Raising a lower bound a few operators at a time: two C–H σ bonds and two empty orbitals of [CH₂=CH···H···AlH₂]⁺ with H1 1.12 Å from C2 and 2.25 Å from Al

The reacting complex [CH₂=CH···H···AlH₂]⁺, with H1 1.12 Å from C2 and 2.25 Å from Al, in a straight line. It lies in the xy plane. Bond lengths in Å: C2–H4 1.08. We keep 4 electrons in 6 atom-centred combinations of RHF/6-31G* orbitals, and freeze the other 26. They are 1 = sp(C2→H4), 2 = s(H4), 3 = s(H1), 4 = sp(C2→H1), 5 = pz(Al), 6 = p(Al).

Let a_p and b_p remove an up and a down electron from orbital p, and E_pq = a_p†a_q + b_p†b_q. Then H = Σ h_pq E_pq + ½ Σ (pq|rs) (E_pq E_rs − δ_qr E_ps) is defined by these rounded integrals, with h_pq = h_qp and (pq|rs) = (qp|rs) = (rs|pq). Any others are set to zero. That can drop small repulsion integrals. With that and the rounding, this H is only a model of the active space. Energies are in millihartree.
h11 = −2090, h22 = −1604, h33 = −1739, h44 = −2037, h55 = −826, h66 = −935, h12 = −432, h13 = −48, h14 = −159, h16 = −7, h23 = −45, h24 = −13, h26 = 8, h34 = −421, h36 = 185, h46 = −26
(11|11) = 822, (11|22) = 507, (11|33) = 375, (11|44) = 651, (11|55) = 145, (11|66) = 169, (22|22) = 822, (22|33) = 255, (22|44) = 373, (22|55) = 126, (22|66) = 142, (33|33) = 853, (33|44) = 501, (33|55) = 211, (33|66) = 279, (44|44) = 810, (44|55) = 160, (44|66) = 192, (55|55) = 312, (55|66) = 287, (66|66) = 337
(12|12) = 14, (13|13) = 6, (14|14) = 63, (24|24) = 7, (34|34) = 14, (36|36) = 8, (56|56) = 22
(11|12) = 4, (11|13) = 23, (11|14) = 19, (11|16) = −5, (11|23) = −4, (11|24) = 5, (11|34) = −26, (11|36) = −6, (11|46) = 2, (22|12) = 22, (22|13) = 15, (22|14) = 10, (22|16) = −4, (22|23) = −3, (22|24) = −27, (22|26) = 2, (22|34) = −11, (22|36) = −6, (33|12) = −7, (33|13) = −25, (33|14) = 24, (33|16) = 4, (33|23) = −4, (33|24) = 16, (33|34) = 12, (33|36) = −4, (44|12) = −22, (44|13) = 7, (44|14) = 24, (44|23) = −3, (44|24) = 26, (44|36) = −2, (44|46) = 3, (55|13) = −5, (55|14) = 4, (55|24) = 3, (55|26) = 2, (55|34) = 2, (55|36) = 2, (55|46) = −2, (66|13) = −8, (66|14) = 6, (66|16) = 3, (66|24) = 4, (66|26) = 3, (66|34) = 2, (66|36) = −6, (66|46) = −3
(12|14) = 4, (12|24) = −4, (13|14) = −7, (13|34) = −3, (14|24) = −6, (14|34) = 7

E₀ is the lowest energy of this finite-basis H for 4 electrons with total spin 0. ⟨H⟩ is linear in the moments γ_pq = ⟨E_pq⟩ and Γ(pq|rs) = ⟨E_pq E_rs⟩ − δ_qr γ_ps, the spin-free one- and two-electron reduced density matrices (RDMs). As H is real, we can take the state to be real, with γ_pq = γ_qp and Γ(pq|rs) = Γ(rs|pq) = Γ(qp|sr). Minimizing ⟨H⟩ over all values of the moments that meet a chosen set of necessary conditions is a semidefinite program, and gives a lower bound (the variational 2-RDM method, or bootstrap).

Our operators are the excitations E_pq, the triplet excitations M_pq = √6 b_p†a_q, the singlet pairs S_pq = b_q a_p + b_p a_q, the triplet pairs T_pq = √6 a_q a_p, the hole pairs S† and T†, and c_p = √2 a_p and c†. The square roots only clear fractions. Averaging a state over all directions of its spin leaves γ and Γ unchanged, so we always do so, for trial states too. Then γ and Γ determine the averages of our operators' products. Normal ordering gives
⟨E_pq†E_rs⟩ = δ_pr γ_qs + Γ(qp|rs)
⟨M_pq†M_rs⟩ = 3δ_pr γ_qs − Γ(qp|rs) − 2Γ(qs|rp)
⟨S_pq†S_rs⟩ = Γ(pr|qs) + Γ(ps|qr)
⟨T_pq†T_rs⟩ = Γ(pr|qs) − Γ(ps|qr)

The N-representability conditions that we impose are:
- Sum rules, two for the number of electrons and one for the total spin: Σ γ_pp = 4, Σ_r Γ(pq|rr) = 3γ_pq and Σ_r Γ(pr|rq) = 0.
- Box bounds: 0 ≤ γ_pp ≤ 2, 0 ≤ Γ(pp|qq) ≤ 4, and any other γ is within ±1 and Γ within ±2.
- ⟨A†A⟩ ≥ 0 for each single operator A above.
- The square O†O has ⟨O†O⟩ ≥ 0 for every real combination O of the operators in a chosen basis, so that their moment matrix ⟨A†B⟩ is positive semidefinite. It has a block for each type of operator, and the constant 1 counts as type E. Complete blocks give the P (S, T), Q (S†, T†) and G (E, M) conditions.

This H is small enough to diagonalize, so we do that first. To make a trial state, we take the main kets of the exact lowest state, and optimize and round their amplitudes. This trial state, which we don't normalize, gives an upper bound. In its kets, pq creates the singlet pair a_p†b_q† + a_q†b_p†, and pp creates a_p†b_p†.
ψ = 200|12 34⟩ + 194|11 34⟩ + 185|11 33⟩ + 176|12 33⟩ + 153|12 44⟩ + 143|11 44⟩ + 140|22 34⟩ + 116|22 33⟩ + 116|22 44⟩ − 62|11 36⟩ − 61|11 46⟩ − 58|12 46⟩ − 54|12 36⟩ − 38|22 46⟩ − 33|22 36⟩ + 12|26 44⟩ + 11|11 66⟩ + 11|16 44⟩ − 10|11 23⟩ + 10|16 34⟩ + 10|26 34⟩ + 9|12 66⟩ + 8|16 33⟩ + 7|26 33⟩ − 7|33 44⟩ − 5|11 24⟩ + 5|14 23⟩ + 5|22 66⟩ − 5|23 44⟩ − 4|11 22⟩ + 4|13 22⟩ − 4|14 33⟩ + 3|36 44⟩
Its energy is U ≈ −6371.866, and its correlation energy, counted from the determinant of its most occupied natural orbitals, is 31. The orbitals hold 1.14, 0.85, 1.01, 0.90, 0.00 and 0.09 electrons, each rounded separately. By the gap we mean U minus the lower bound, and by a gain or loss a rise or fall of the lower bound. We also solve with complete blocks beforehand, and use that bound and E₀ to judge our progress and decide when to stop.

We start with the operators that act only within orbitals {1, 2}, {3, 4} or {5, 6}:
Complete blocks: c, c†
Block E: 1, E11, E12, E21, E22, E33, E34, E43, E44, E55, E56, E65, E66
Block M: M11, M12, M21, M22, M33, M34, M43, M44, M55, M56, M65, M66
Block S: S11, S12, S22, S33, S34, S44, S55, S56, S66
Block S†: S11†, S12†, S22†, S33†, S34†, S44†, S55†, S56†, S66†
Block T: T12, T34, T56
Block T†: T12†, T34†, T56†
The bound is then −7545.

At each step we look for single operators or small groups that would rule out the current minimizer, and shortlist them, mainly by cheap estimates that use ψ. We try each candidate by solving again, and keep the one that raises the bound most per operator. Those that we show or work through are picked afterwards: the winner, and a sample that favours large gains and violations. Choices are made before rounding, and ties or very near ties are broken arbitrarily. Gains, losses and computed bounds follow from the rounded gaps, so a very small gain or loss shows as zero. Moments, matrix entries, weights and other diagnostics are each rounded from unrounded values, so they can disagree in the last digits, or show as zero when small. Numbers are computed in floating point unless they are called proved. Proved bounds are rounded outwards, and the windows between them come from the printed numbers, as do percentages. By the minimizer we mean the optimal moments, taken near their analytic centre if they aren't unique.

In tables, O combines the new operators, and perhaps some already in the basis, so that its square has a negative average at the minimizer.

Steps 1 to 15, showing only what we keep:
step | gap | add | O | ⟨O†O⟩ | in ψ | gain
1 | 1173 | E13 | E13 − 0.8 E55 − 0.8 E66 | −5.8 | 0.48 | 328
2 | 845 | E14 | E14 − 0.8 E55 − 0.7 E66 | −5.6 | 0.42 | 277
3 | 568 | E24 | E24 + 0.8 E11 − 0.8 E12 | −5.8 | 0.52 | 280
4 | 287.7 | E16 | E16 + E66 | −3.8 | 0.13 | 62.6
5 | 225.1 | E36 | E36 + E55 | −3.9 | 0.13 | 53.5
6 | 171.6 | E46 | E46 − E55 | −3.9 | 0.14 | 38.4
7 | 133.2 | E23 | E23 + 0.8 E55 + 0.7 E66 | −5.5 | 0.63 | 32.9
8 | 100.3 | E26 | E26 + 0.7 E55 + 0.7 E66 | −5.4 | 0.11 | 26.8
9 | 73.5 | E31 | E33 − 0.9 E31 − 0.9 E34 | −1.2 | 0.50 | 26.2
10 | 47.3 | E42 | E12 − E42 − 0.9 E11 − 0.5 E31 | −0.91 | 0.20 | 14.3
11 | 33.0 | M14 | M12 − 0.8 M11 + 0.5 M14 | −0.32 | 0.30 | 8.5
12 | 24.46 | M24 | M21 − M22 − M24 − 0.8 M14 | −0.85 | 0.14 | 6.92
13 | 17.54 | M36 | M36 − M55 | −3.2 | 0.15 | 2.84
14 | 14.70 | E41 | E46 − 0.8 E41 + 0.6 E42 + 0.3 E44 | −0.35 | 0.051 | 2.38
15 | 12.32 | M64 | M36 − 0.5 M66 + 0.4 M34 − 0.3 M64 | −0.061 | 0.035 | 1.31

The dual solution is a certificate: it writes ⟨H⟩ as the bound plus nonnegative terms, such as weighted squares. A term's slack is its value in ψ, so the slacks add up to the gap and show where the bound, or ψ, falls short. In a tight certificate, an operator's square can therefore have a large weight only if the operator nearly annihilates ψ. A certificate's split into squares isn't unique, so squares that we quote in different places can come from different splits.

Step 16. The gap is 11.01. We try 29 candidates, and show 10.
Slack in each block or other part of the certificate, leaving out any that rounds to zero: single operators 0.2, E 5.7, M 0.9, S 0.5, S† 0.5, T 0.2, c 1.6, c† 1.4.
Terms with most slack, taking at most one from each block: the square of E22 − 0.81 E44 − 0.8 E14 − 0.66 E24 + … with weight 57 has 1.7; the square of c3† + 0.94 c1† + 0.93 c4† + 0.76 c2† + … with weight 27 has 1.4.
(a) The minimizer has Γ(15|56) = 0.26 (0.00 in ψ; coefficient 0 in ⟨H⟩), γ55 = 0.00, Γ(15|51) = 0.00 and Γ(56|65) = 0. For O = E15 − E65,
⟨O†O⟩ = [γ55 + Γ(15|51)] + [γ55 + Γ(56|65)] − 2Γ(15|56) = 0.00 + 0.00 − 0.52 = −0.52, against 0 in ψ.
Adding E15 gains 0.84.
(b) The minimizer has Γ(25|53) = −0.04 (0.00 in ψ; coefficient 0 in ⟨H⟩). For A = M55, B = M23 and C = M24,
⟨A†A⟩ = 3γ55 − 3Γ(55|55) = 0.000
⟨A†B⟩ = −Γ(23|55) − 2Γ(25|53) = 0.083, ⟨B†B⟩ = 3γ33 − 2Γ(22|33) − Γ(23|32) = 1.79
⟨A†C⟩ = −Γ(24|55) − 2Γ(25|54) = −0.001, ⟨B†C⟩ = 3γ34 − 2Γ(22|34) − Γ(23|42) = 1.58, ⟨C†C⟩ = 3γ44 − 2Γ(22|44) − Γ(24|42) = 1.47
So O = A − 0.5B + 0.5C has ⟨O†O⟩ = −0.059, against 0.016 in ψ.
Adding M23 gains 1.39.
(c) The minimizer has Γ(11|55) = 0.00, Γ(16|55) = 0.00 and Γ(55|66) = 0. For O = T15 − T56,
⟨O†O⟩ = [Γ(11|55) − Γ(15|51)] + [Γ(55|66) − Γ(56|65)] − 2[Γ(15|56) − Γ(16|55)] = 0.00 + 0.00 − 0.52 = −0.52, against 0 in ψ.
Adding T15 gains 0.84.
Gains from other candidates: M26 → 0.73; M31 → 1.18; M63 → 0.65; S15 → 0.84; T13† and T24† → 0.28; T13†, T24† and T26† → 0.55; T13† and T46† → 0.77.
We keep M23, which moves an electron from s(H1) to s(H4) and flips its spin. The operator M23 − 1.1 M24 takes an electron from the antibonding combination of s(H1) and sp(C2→H1), φ3 − 1.1φ4 (where φ_p is orbital p), which holds only 0.017 electrons. So its square averages to only 0.059 in ψ, against 1.8 for M23 alone. The new certificate has M23 in the square of M21 − 0.92 M22 − 0.5 M12 + 0.4 M23 − 0.33 M24 + …, with weight 21, and its cross terms with M23 supply −45 of the coefficient −90 of γ23 in ⟨H⟩.

Step 17. The gap is 9.62. We try 30 candidates, and show 8.
The off-diagonal moments that lower the minimizer's energy most, relative to ψ, are γ14 = 0.051 (0.023 in ψ; coefficient −318 in ⟨H⟩, counting every term with this moment), γ36 = −0.319 (−0.300 in ψ; coefficient 370 in ⟨H⟩) and γ13 = 0.051 (0.021 in ψ; coefficient −96 in ⟨H⟩).
The minimizer has Γ(15|53) = −0.10 (0.00 in ψ; coefficient 0 in ⟨H⟩). For A = M55, B = M13 and C = M23,
⟨A†A⟩ = 3γ55 − 3Γ(55|55) = 0.00
⟨A†B⟩ = −Γ(13|55) − 2Γ(15|53) = 0.19, ⟨B†B⟩ = 3γ33 − 2Γ(11|33) − Γ(13|31) = 1.23
⟨A†C⟩ = −Γ(23|55) − 2Γ(25|53) = 0.05, ⟨B†C⟩ = −2Γ(12|33) − Γ(13|32) = −1.43, ⟨C†C⟩ = 3γ33 − 2Γ(22|33) − Γ(23|32) = 1.79
So O = A − 0.7B − 0.5C has ⟨O†O⟩ = −0.27, against 0.034 in ψ.
Adding M13 gains 1.45.
Other candidates:
add | O | ⟨O†O⟩ | in ψ | gain
E32 | E36 − 0.8 E32 + 0.6 E31 + 0.3 E33 | −0.17 | 0.010 | 2.79
M16 | M55 + 0.9 M16 | −0.79 | 0.089 | 1.32
M26 | M26 + 0.9 M12 − 0.5 M11 + 0.3 M23 | −0.38 | 0.015 | 0.66
S23 | S33 − 0.9 S34 − 0.2 S23 + 0.1 S22 | −0.015 | 0.018 | 0.33
S26 | S26 + 0.9 S22 − 0.7 S11 | −0.35 | 0.054 | 0.50
T15 | T15 − T56 | −0.50 | 0 | 0.94
T23†, T24†, T26† | T12† − 0.7 T23† − 0.7 T24† + 0.2 T26† | −0.18 | 0.032 | 1.04
We keep E32, which moves an electron from s(H4) to s(H1). The operator E32 + 0.9 E42 puts an electron into the bonding combination of s(H1) and sp(C2→H1), φ3 + 0.9φ4, which already holds 1.89 electrons. So its square averages to only 0.080 in ψ, against 0.42 for E32 alone. The new certificate has E32 in the square of E32 − 0.92 E23 − 0.81 E44 − 0.77 E33 + …, with weight 36.

Step 18. The gap is 6.83. We try 29 candidates, and show 8.
Slack by part: single operators 0.2, E 4.8, M 0.7, S 0.3, S† 0.4, T 0.2, c 0.2.
Terms with most slack: the square of E22 − 0.99 E14 − 0.81 E44 − 0.71 E33 + … with weight 58 has 1.5; the square of S34† + 0.62 S44† + 0.57 S33† + 0.1 S12† + … with weight 89 has 0.40; the square of M33 + 0.74 M44 + 0.6 M36 + 0.37 M12 + … with weight 48 has 0.35.
The minimizer has Γ(15|56) = 0.15 (0.00 in ψ; coefficient 0 in ⟨H⟩), Γ(11|55) = 0.00, Γ(15|51) = 0.00, Γ(16|55) = 0.00, Γ(55|66) = 0 and Γ(56|65) = 0. For O = S15 − S56,
⟨O†O⟩ = [Γ(11|55) + Γ(15|51)] + [Γ(55|66) + Γ(56|65)] − 2[Γ(15|56) + Γ(16|55)] = 0.00 + 0.00 − 0.30 = −0.30, against 0 in ψ.
Adding S15 gains 0.34.
Other candidates:
add | O | ⟨O†O⟩ | in ψ | gain
M16 | M55 + 0.8 M16 | −0.38 | 0.070 | 0.52
M31 | M36 + 0.3 M33 − 0.1 M31 | −0.022 | 0.0073 | 0.67
M41 | M36 + 0.3 M33 + 0.1 M41 | −0.025 | 0.0081 | 0.59
S13†, S14†, S46† | S44† + 0.9 S34† + 0.7 S14† + 0.5 S13† − 0.4 S46† | −0.076 | 0.064 | 1.20
T15 | T15 − T56 | −0.29 | 0 | 0.33
T23 | T12 + 0.06 T23 | −0.0051 | 0.0022 | 0.49
T24 | T12 + 0.06 T24 | −0.0046 | 0.0018 | 0.53
We keep M31, which moves an electron from sp(C2→H4) to s(H1) and flips its spin.

Step 19. The gap is 6.16. We try 29 candidates, and show 7.
The minimizer has Γ(15|56) = 0.11 (0.00 in ψ; coefficient 0 in ⟨H⟩), Γ(11|55) = 0.00, Γ(15|51) = 0.00, Γ(16|55) = 0.00, Γ(55|66) = 0 and Γ(56|65) = 0. For O = S15 − S56,
⟨O†O⟩ = [Γ(11|55) + Γ(15|51)] + [Γ(55|66) + Γ(56|65)] − 2[Γ(15|56) + Γ(16|55)] = 0.00 + 0.00 − 0.22 = −0.22, against 0 in ψ.
Adding S15 gains 0.11. The new minimizer satisfies this square mainly by moving Γ(15|56) from 0.11 to 0.00.
Other candidates:
add | O | ⟨O†O⟩ | in ψ | gain
E62 | E11 − E12 + E31 + 0.9 E41 − 0.5 E62 − 0.2 E22 | −0.067 | 0.076 | 1.52
M26 | M26 + 0.9 M12 − 0.5 M11 + 0.3 M23 | −0.17 | 0.015 | 0.18
M32 | M36 + 0.7 M32 − 0.6 M31 + 0.3 M33 | −0.12 | 0.033 | 0.40
T15 | T15 − T56 | −0.22 | 0 | 0.11
T23 | T12 + 0.07 T23 | −0.0058 | 0.0031 | 0.57
T24 | T12 + 0.07 T24 | −0.0052 | 0.0025 | 0.61
We keep E62, which moves an electron from s(H4) to p(Al).

Step 20. The gap is 4.64. We try 30 candidates, and show 8.
Terms with most slack: the square of E22 − 0.99 E14 − 0.98 E33 − 0.78 E44 + … with weight 77 has 1.0; the square of S34† + 0.64 S44† + 0.56 S33† + 0.21 S12† + … with weight 78 has 0.36.
The minimizer has Γ(15|56) = 0.056 (0.00 in ψ; coefficient 0 in ⟨H⟩), γ55 = 0.000, Γ(15|51) = 0.00 and Γ(56|65) = 0. For O = E15 − E65,
⟨O†O⟩ = [γ55 + Γ(15|51)] + [γ55 + Γ(56|65)] − 2Γ(15|56) = 0.000 + 0.000 − 0.112 = −0.112, against 0 in ψ.
Adding E15 gains 0.08. The new minimizer satisfies this square mainly by moving Γ(15|56) from 0.056 to 0.000.
Other candidates:
add | O | ⟨O†O⟩ | in ψ | gain
E63 | E66 − 0.8 E14 + 0.4 E13 − 0.3 E24 + 0.3 E63 | −0.033 | 0.0092 | 1.19
M16 | M55 + 0.9 M16 − 0.2 M23 | −0.18 | 0.009 | 0.39
M26 | M55 + 0.9 M26 + 0.3 M23 | −0.27 | 0.007 | 0.28
M63 | M63 + 0.9 M14 + 0.9 M66 + 0.8 M24 − 0.7 M64 | −0.076 | 0.090 | 0.36
S25 | S25 − S56 | −0.15 | 0 | 0.13
S23†, S46† | S44† + 0.9 S34† − 0.3 S46† + 0.1 S23† + 0.03 S66† | −0.010 | 0.0065 | 0.42
T14 | T12 + 0.05 T14 | −0.0043 | 0.0019 | 0.36
We keep E63, which moves an electron from s(H1) to p(Al). The new certificate has E63 in the square of E33 + 0.95 E44 − 0.21 E63 − 1.25 + …, with weight 127.

Step 21. The gap is 3.45. We try 31 candidates, and show 8.
Slack by part: E 2.14, M 0.69, S 0.27, S† 0.18, T 0.16, c 0.01.
(a) The minimizer has Γ(25|56) = 0.037 (0.00 in ψ; coefficient 0 in ⟨H⟩), γ55 = 0, Γ(25|52) = 0 and Γ(56|65) = 0. For O = E25 − E65,
⟨O†O⟩ = [γ55 + Γ(25|52)] + [γ55 + Γ(56|65)] − 2Γ(25|56) = 0.000 + 0.000 − 0.074 = −0.074, against 0 in ψ.
Adding E25 gains 0.06.
(b) The minimizer has Γ(15|56) = 0.026 (0.000 in ψ; coefficient 0 in ⟨H⟩). For A = M55, B = M16 and C = M14,
⟨A†A⟩ = 3γ55 − 3Γ(55|55) = 0.000
⟨A†B⟩ = −2Γ(15|56) − Γ(16|55) = −0.051, ⟨B†B⟩ = 3γ66 − 2Γ(11|66) − Γ(16|61) = 0.12
⟨A†C⟩ = −Γ(14|55) − 2Γ(15|54) = 0.00, ⟨B†C⟩ = 3γ46 − 2Γ(11|46) − Γ(14|61) = −0.36, ⟨C†C⟩ = 3γ44 − 2Γ(11|44) − Γ(14|41) = 1.21
So O = A + 0.8B + 0.2C has ⟨O†O⟩ = −0.072, against 0.0077 in ψ.
Adding M16 gains 0.18.
(c) The minimizer has Γ(12|21) = 0.5721 (0.5696 in ψ; coefficient 14 in ⟨H⟩) and Γ(14|22) = 0.037 (0.023 in ψ; coefficient 20 in ⟨H⟩). For A = T12 and B = T24,
⟨A†A⟩ = Γ(11|22) − Γ(12|21) = 0.0000
⟨A†B⟩ = Γ(12|24) − Γ(14|22) = −0.059, ⟨B†B⟩ = Γ(22|44) − Γ(24|42) = 1.17
So O = A + 0.05B has ⟨O†O⟩ = −0.0030, against 0.0012 in ψ.
Adding T24 gains 0.31.
Gains from other candidates: M26 → 0.15; M61 → 0.27; M63 → 0.25; T14 → 0.26; T23 → 0.29.
We keep T24, which takes a triplet pair from s(H4) and sp(C2→H1). The new certificate has T24 in the square of T12 − 0.16 T34 + 0.04 T24, with weight 164, and its cross terms with T24 supply −2.1 of the coefficient −6 of Γ(23|44) in ⟨H⟩.

Step 22. The gap is 3.14. We try 34 candidates, and show 9.
Terms with most slack: the square of E44 − 0.94 E33 + 0.78 E34 − 0.63 E43 + … with weight 89 has 0.6; the square of S44 − 0.81 S34 + 0.38 S11 − 0.29 S12 + … with weight 49 has 0.17; the square of S34† + 0.76 S12† + 0.7 S44† + 0.64 S11† + … with weight 20 has 0.15.
(a) The minimizer has Γ(15|56) = 0.025 (0.000 in ψ; coefficient 0 in ⟨H⟩). For A = M55, B = M16 and C = M14,
⟨A†A⟩ = 3γ55 − 3Γ(55|55) = 0.000
⟨A†B⟩ = −2Γ(15|56) − Γ(16|55) = −0.050, ⟨B†B⟩ = 3γ66 − 2Γ(11|66) − Γ(16|61) = 0.12
⟨A†C⟩ = −Γ(14|55) − 2Γ(15|54) = 0.00, ⟨B†C⟩ = 3γ46 − 2Γ(11|46) − Γ(14|61) = −0.36, ⟨C†C⟩ = 3γ44 − 2Γ(11|44) − Γ(14|41) = 1.20
So O = A + 0.9B + 0.2C has ⟨O†O⟩ = −0.074, against 0.013 in ψ.
Adding M16 gains 0.16.
(b) The minimizer has γ44 = 0.896 (0.901 in ψ) and Γ(33|36) = −0.142 (−0.135 in ψ; coefficient −8 in ⟨H⟩). For A = M33, B = M44, C = M63 and D = M24,
⟨A†A⟩ = 3γ33 − 3Γ(33|33) = 1.7470
⟨A†B⟩ = −Γ(33|44) − 2Γ(34|43) = −1.6034, ⟨B†B⟩ = 3γ44 − 3Γ(44|44) = 1.7515
⟨A†C⟩ = −3Γ(33|36) = 0.4263, ⟨B†C⟩ = −2Γ(34|46) − Γ(36|44) = 0.4902, ⟨C†C⟩ = 3γ33 − 2Γ(33|66) − Γ(36|63) = 2.874
⟨A†D⟩ = −2Γ(23|34) − Γ(24|33) = 0.058, ⟨B†D⟩ = −3Γ(24|44) = −0.030, ⟨C†D⟩ = −Γ(24|36) − 2Γ(26|34) = −0.103, ⟨D†D⟩ = 3γ44 − 2Γ(22|44) − Γ(24|42) = 1.49
So O = A + B − 0.32C − 0.04D has ⟨O†O⟩ = −0.0031, against 0.0043 in ψ.
Adding M63 gains 0.22.
Gains from other candidates: M13 → 0.08; M26 → 0.15; S13 and S24 → 0.19; S14 → 0.16; S13†, S24† and S36† → 0.19; S24† → 0.14; T25 → 0.06.
We keep M63, which moves an electron from s(H1) to p(Al) and flips its spin. The operator M63 − 1.1 M64 takes an electron from the antibonding combination of s(H1) and sp(C2→H1), φ3 − 1.1φ4, which holds only 0.017 electrons. So its square averages to only 0.11 in ψ, against 2.9 for M63 alone. The new certificate has M63 in the square of M33 + 0.64 M44 − 0.58 M34 − 0.36 M63 + 0.2 M64 − 0.11 M22 + …, with weight 40, and its cross terms with M63 supply −3.2 of the coefficient −12 of Γ(22|36) in ⟨H⟩.

Step 23. The gap is 2.923. We try 30 candidates, and show 9.
(a) The minimizer has Γ(26|36) = −0.0140 (−0.001 in ψ; coefficient 0 in ⟨H⟩), Γ(66|66) = 0.0005 (0.0012 in ψ), Γ(22|33) = 0.84, Γ(23|32) = −0.44, Γ(24|34) = 0.00, Γ(44|44) = 0.31 and Γ(46|46) = 0.012. For O = S66 + 0.07 S23 − 0.04 S44,
⟨O†O⟩ = 2Γ(66|66) + 0.0049[Γ(22|33) + Γ(23|32)] + 0.0032Γ(44|44) + 0.28Γ(26|36) − 0.16Γ(46|46) − 0.0112Γ(24|34) = 0.00100 + 0.00196 + 0.00099 − 0.00392 − 0.00192 + 0.00000 = −0.00189, against 0.0022 in ψ.
Adding S23 gains 0.128.
(b) The minimizer has Γ(16|36) = 0.018 (0.000 in ψ; coefficient 0 in ⟨H⟩). For A = E16, B = E64, C = E63 and D = E23,
⟨A†A⟩ = γ66 + Γ(16|61) = 0.0428
⟨A†B⟩ = Γ(16|46) = 0, ⟨B†B⟩ = γ44 + Γ(46|64) = 0.9418
⟨A†C⟩ = Γ(16|36) = 0.0181, ⟨B†C⟩ = γ34 + Γ(36|64) = 0.9803, ⟨C†C⟩ = γ33 + Γ(36|63) = 1.0539
⟨A†D⟩ = Γ(16|32) = 0.1408, ⟨B†D⟩ = Γ(23|46) = −0.0094, ⟨C†D⟩ = Γ(23|36) = −0.0164, ⟨D†D⟩ = γ33 + Γ(23|32) = 0.572
So O = A + 0.54B − 0.5C − 0.25D has ⟨O†O⟩ = −0.0028, against 0.016 in ψ.
Adding E64 gains 0.368.
Gains from other candidates: M16 → 0.145; M26 → 0.087; M42 → 0.125; M46 → 0.186; S13 → 0.171; S36 → 0.160; S24† → 0.108.
We keep E64, which moves an electron from sp(C2→H1) to p(Al). The operator E64 − 0.9 E63 takes an electron from the antibonding combination of sp(C2→H1) and s(H1), φ4 − 0.9φ3, which holds only 0.018 electrons. So its square averages to only 0.033 in ψ, against 0.95 for E64 alone.

Step 24. The gap is 2.555. We try 29 candidates, and show 14.
Slack by part: E 1.64, M 0.39, S 0.23, S† 0.12, T 0.18.
(a) The minimizer has γ36 = −0.306 (−0.300 in ψ; coefficient 370 in ⟨H⟩) and Γ(34|44) = 0.4093 (0.4125 in ψ; coefficient 0 in ⟨H⟩). For A = M43, B = M46, C = M44 and D = M36,
⟨A†A⟩ = 3γ33 − 2Γ(33|44) − Γ(34|43) = 1.4197
⟨A†B⟩ = 3γ36 − Γ(34|46) − 2Γ(36|44) = −0.4384, ⟨B†B⟩ = 3γ66 − 2Γ(44|66) − Γ(46|64) = 0.1429
⟨A†C⟩ = 3γ34 − 3Γ(34|44) = 1.5724, ⟨B†C⟩ = 3γ46 − 3Γ(44|46) = −0.4779, ⟨C†C⟩ = 3γ44 − 3Γ(44|44) = 1.747
⟨A†D⟩ = −3Γ(34|36) = 0.4273, ⟨B†D⟩ = −2Γ(34|66) − Γ(36|64) = −0.1424, ⟨C†D⟩ = −2Γ(34|46) − Γ(36|44) = 0.4793, ⟨D†D⟩ = 3γ66 − 2Γ(33|66) − Γ(36|63) = 0.152
So O = A + B − 0.8C + 0.6D has ⟨O†O⟩ = −0.011, against 0.0045 in ψ.
Adding M46 gains 0.246.
(b) The minimizer has Γ(25|56) = 0.009 (0.000 in ψ; coefficient 0 in ⟨H⟩). For A = M55, B = M26 and C = M23,
⟨A†A⟩ = 3γ55 − 3Γ(55|55) = 0.001
⟨A†B⟩ = −2Γ(25|56) − Γ(26|55) = −0.018, ⟨B†B⟩ = 3γ66 − 2Γ(22|66) − Γ(26|62) = 0.185
⟨A†C⟩ = −Γ(23|55) − 2Γ(25|53) = −0.004, ⟨B†C⟩ = 3γ36 − 2Γ(22|36) − Γ(23|62) = −0.556, ⟨C†C⟩ = 3γ33 − 2Γ(22|33) − Γ(23|32) = 1.77
So O = A + 0.8B + 0.2C has ⟨O†O⟩ = −0.018, against 0.0079 in ψ.
Adding M26 gains 0.040.
Gains from other candidates: M16 → 0.084; M25 → 0.005; M42 → 0.150; M46, M61 and M62 → 0.409; S24 → 0.124; S36 → 0.128; S13† → 0.040; S13† and S14† → 0.168; S14† → 0.125; T23 → 0.054; T25 → 0.005; T36 → 0.214.
We keep M46, which moves an electron from p(Al) to sp(C2→H1) and flips its spin. The operator M46 + 0.3 M43 takes an electron from the combination of orbitals φ6 + 0.3φ3, which holds only 0.004 electrons. So its square averages to only 0.0071 in ψ, against 0.13 for M46 alone. The new certificate has M46 in the square of M44 + 0.76 M33 − 0.71 M43 − 0.69 M46 + …, with weight 29, and its cross terms with M46 supply 85 of the coefficient 370 of γ36 in ⟨H⟩.

Step 25. The gap is 2.309. We try 30 candidates, and show 9.
Terms with most slack: the square of E11 + 0.95 E22 − 0.57 E14 − 1.44 + … with weight 148 has 0.5; the square of M33 + 0.77 M44 − 0.48 M34 + 0.33 M66 + … with weight 55 has 0.23.
add | O | ⟨O†O⟩ | in ψ | gain
E25 | E25 − E65 | −0.018 | 0 | 0.007
E61 | E36 + 0.9 E46 + 0.8 E62 − 0.7 E61 + 0.3 E34 + 0.3 E44 | −0.035 | 0.027 | 0.114
M41 | M36 − 0.7 M66 − 0.3 M44 + 0.16 M41 − 0.15 M64 + 0.1 M31 | −0.0068 | 0.0020 | 0.120
M41, M42 | M46 + 0.8 M36 − 0.7 M42 + 0.6 M41 | −0.031 | 0.029 | 0.302
M42 | M46 + 0.6 M44 + 0.5 M66 + 0.4 M34 − 0.2 M42 − 0.15 M31 | −0.0083 | 0.0071 | 0.137
M61, M62 | M36 + M46 − 0.7 M62 + 0.6 M61 | −0.12 | 0.044 | 0.163
S36 | S36 − 0.8 S22 + 0.6 S11 + 0.3 S34 | −0.021 | 0.010 | 0.108
S14† | S34† + 0.9 S11† + 0.72 S44† + 0.6 S12† + 0.5 S33† + 0.15 S14† | −0.0056 | 0.014 | 0.120
T23 | T12 + 0.16 T23 − 0.12 T24 | −0.0012 | 0.0026 | 0.027
We keep M41 and M42.

With 26 operators added, the bound is −6373.873 and the gap is 2.007. We stop here to keep the program small.

Gains from completing one block: E → 0.169; M → 0.336; S → 0.428; S† → 0.212; T → 0.285; T† → 0.000.
Completing every block, which gives all of P, Q and G, would leave a gap of 1.047. Adding the T1 and T2 conditions as well, ⟨O†O + OO†⟩ ≥ 0 for every cubic O, would leave 0.192.

To see which of the first 18 choices still matter, we take each out of the final basis in turn:
operators | gain when added | loss if removed now
E13 | 328 | 0.431
E14 | 277 | 1.91
E24 | 280 | 0.565
E16 | 62.6 | 47.7
E36 | 53.5 | 0.499
E46 | 38.4 | 0.639
E23 | 32.9 | 1.64
E26 | 26.8 | 1.10
E31 | 26.2 | 1.03
E42 | 14.3 | 0.440
M14 | 8.5 | 0.063
M24 | 6.92 | 0.025
M36 | 2.84 | 0.264
E41 | 2.38 | 2.72
M64 | 1.31 | 0.156
M23 | 1.39 | 0.092
E32 | 2.79 | 1.11
M31 | 0.67 | 0.104

A cheaper search takes the candidate with the highest score per operator at each step, without trying the others. Let −v be the lowest eigenvalue that the candidate's block would have at the minimizer, and s the average in ψ of that eigenvector's square. To offset the factors √6, we divide the violations in blocks M, T and T† by 3 before comparing them. From the same start, each score picks up to 13 operators, and stops sooner if it finds no candidate that fits. These are its picks, and the gap after each:
By the violation v: S14† → 992; S13 → 791; S24 → 560; S46 → 537; S16 → 500; S36 → 493; S23 → 480; S26 → 474; E13 → 299.2; E24 → 184.8; E63 → 123.9; E26 → 98.2; E46 → 82.2.
By the relative violation v/(v + s): E25 → 1173; E35 → 1173; E15 → 1173; E45 → 1173; M15 → 1173; M25 → 1166; M35 → 1074; M45 → 994; T46 → 994; S36 → 986; T36 → 986; S26 → 966; T16 → 941.
By their product v²/(v + s): S14† → 992; S13 → 791; S24 → 560; S46 → 537; S16 → 500; S36 → 493; S23 → 480; S26 → 474; E13 → 299.2; E24 → 184.8; E36 → 137.5; E26 → 113.0; E46 → 97.5.
The search above left 14.70 after 13 operators.

The sum-of-squares certificate for the conditions that we chose, rounded to rational numbers and verified in exact arithmetic, proves E₀ ≥ −6373.874. These are some of its main squares:
weight | operator | slack
384 | E11 − 0.36 E12 + 0.26 E21 − 1.5 + … | 0.24
382 | E33 − 0.37 E34 + 0.32 E66 − 0.97 + … | 0.15
333 | E22 + 0.5 E12 − 0.34 E21 − 0.83 + … | 0.20
151 | E44 + 0.47 E34 − 0.46 E43 − 1.01 + … | 0.14
115 | M44 + 0.5 M33 + 0.5 M66 − 0.41 M43 + … | 0.12
41 | M11 − 0.78 M12 + 0.48 M21 − 0.4 M33 + … | 0.08
The sum M33 + M44 is √6 times the spin-lowering operator of s(H1) and sp(C2→H1) together, whose spins largely cancel: its square averages to 0.27 in ψ, against 1.7 for M44 alone.

With the trial state, we have proved −6373.874 ≤ E₀ ≤ −6371.866, a window of 2.008, or 6.5% of ψ's correlation energy. Our earlier diagonalization gave E₀ ≈ −6372.057, so the lower bound is off by 1.817 and the upper by 0.191.